Quantum bond vibrations in a C₁₂H₁₀ skeleton with one four-membered ring and one eight-membered ring

In a Su–Schrieffer–Heeger model without Coulomb terms, 12 π electrons in all, each of spin ½, move on 12 carbon atoms, bonded along 1–2–3–4–5–6–7–8–9–10–11–12–3, 4–11. The one-electron matrix h has −t on each of the 13 bonds, and each t is the coordinate of its own untruncated oscillator, with the potential (t − 1)²/κ and the quantum ω. In units of an unstrained bond's hopping, κ = 0.5 and ω = 0.05. Enclose the ground energy E, counted from the free oscillators' zero-point energy.

Bounds are rounded outwards (lower ones down, upper ones up), and both terms of a bond's energy are rounded so as to lower it. The tables' gaps come from the printed numbers.

At t = 1, det(x + h) = x¹² − 13x¹⁰ + 59x⁸ − 116x⁶ + 95x⁴ − 23x² + 1. The occupied Hückel levels are −2.418, −1.772, −1.464, −1.230, −0.551, −0.235, which give −15.340. A Lewis structure that doubles 1–2, 3–12, 4–11, 5–6, 7–8, 9–10, at t = 1.5, gives E ≤ −6·2.5 = −15.

At any geometry the electrons' energy is at least −tr|X|, with X = h − μ, and tr|X| ≤ tr(A + XA⁻¹X)/2 for every matrix A > 0. That is quadratic in the t's, so H lies above a set of softened harmonic oscillators. For μ = 0 and a diagonal A, each atom adds −A/2. A bond gains −ct², with c the mean of 1/A on its two atoms, and its ground energy is −c/(1 − κc) + (ω/2)(√(1 − κc) − 1).
A = 2, as in McClelland's bound, gives E ≥ −12·1 − 13(0.6667 + 0.0034) = −20.7113. Better, take A = 1.4 on the one atom with one bond, 1.9 on the eight atoms with two bonds and 2.3 on the three atoms with three bonds:
one bond of type 1–2: c = 165/266, 1 − κc = 367/532, energy −0.8992 − 0.0043
five bonds of type 2–2: c = 10/19, 1 − κc = 14/19, energy −0.7143 − 0.0036
five bonds of type 2–3: c = 210/437, 1 − κc = 332/437, energy −0.6326 − 0.0033
two bonds of type 3–3: c = 10/23, 1 − κc = 18/23, energy −0.5556 − 0.0029
So E ≥ −(1·1.4 + 8·1.9 + 3·2.3)/2 − 1·0.9035 − 5·0.7179 − 5·0.6359 − 2·0.5585 = −20.5395.

From above, relaxing the bonds to t = 1 + κp, with p the bond order, moves the levels to −3.04, −2.32, −1.95, −1.65, −0.74, −0.44, at an elastic cost of 2.483. From the unrounded levels, that determinant gives E ≤ −17.794, and mixing in states with one phonon and one electron–hole pair gives E ≤ −17.813 (20 ms). The unrounded levels' HOMO–LUMO gap goes from 0.470 to 0.880. The tables give upper minus lower bound relative to the upper bound's gain over Hückel, here 2.473. The choice A = |X|, with μ at the Fermi level, makes the inequality exact at one geometry. At the relaxed one its diagonal is 1.31, 1.81, 1.87, 1.83, 1.69, 1.67, 1.69, 1.67, 1.69, 1.66, 1.89, 1.50. The first two rows are worked above, and each later bound is a separate certificate with a full matrix A.
A | E ≥ | gap
a number | −20.7113 | 117%
by number of bonds | −20.5395 | 110%
|X| with every t ≈ 1.29 | −22.217 | 178%
|X| at the relaxed geometry | −17.884 | 2.9%
optimized (5 ms) | −17.883 | 2.8%

At the relaxed geometry the comparison potential touches the true one and is convex, so for classical nuclei that geometry is the global minimum (to 10⁻⁶ in energy). The optimized A leaves frequencies of 0.53, 0.60, 0.63, 0.66, 0.68, 0.71, 0.72, 0.75, 0.80, 0.84, 0.85, 0.86, 0.89 times ω. Against the determinant it loses 0.089, 1.2% of that in the potential's minimum and 98.8% in zero-point energy, while the phonon admixture gains 0.019. Uncertified:
bonds | Hückel p | relaxed t | mean t in the lower bound
1–2 | 0.87 | 1.45 | 1.45
2–3 | 0.47 | 1.21 | 1.21
3–4 | 0.54 | 1.26 | 1.26
3–12 | 0.49 | 1.28 | 1.28
4–5 | 0.72 | 1.38 | 1.37
4–11 | 0.18 | 1.06 | 1.07
5–6 | 0.55 | 1.26 | 1.26
6–7 | 0.71 | 1.37 | 1.36
7–8 | 0.56 | 1.26 | 1.27
8–9 | 0.70 | 1.37 | 1.36
9–10 | 0.57 | 1.27 | 1.27
10–11 | 0.68 | 1.36 | 1.35
11–12 | 0.63 | 1.30 | 1.30

one change | range of relaxed t | E ≥, relaxed A | E ≥, optimized A | E ≤ | gap
ω = 0.03 | as above | −17.849 | −17.848 | −17.806 | 1.7%
ω = 0.3 | as above | −18.329 | −18.294 | −17.893 | 16%
ω = 0.5 | as above | −18.685 | −18.597 | −17.945 | 25%
ω = 1 | as above | −19.575 | −19.284 | −18.046 | 46%
κ = 0.1 | 1.02 to 1.09 | −15.849 | −15.849 | −15.831 | 3.7%
κ = 0.2 | 1.03 to 1.18 | −16.357 | −16.356 | −16.324 | 3.3%
κ = 0.3 | 1.04 to 1.27 | −16.865 | −16.864 | −16.818 | 3.1%
κ = 1.2 | 1.14 to 2.13 | unstable | −21.516 | −21.387 | 2.1%
κ = 1.5 | 1.20 to 2.43 | unstable | −23.130 | −22.988 | 1.9%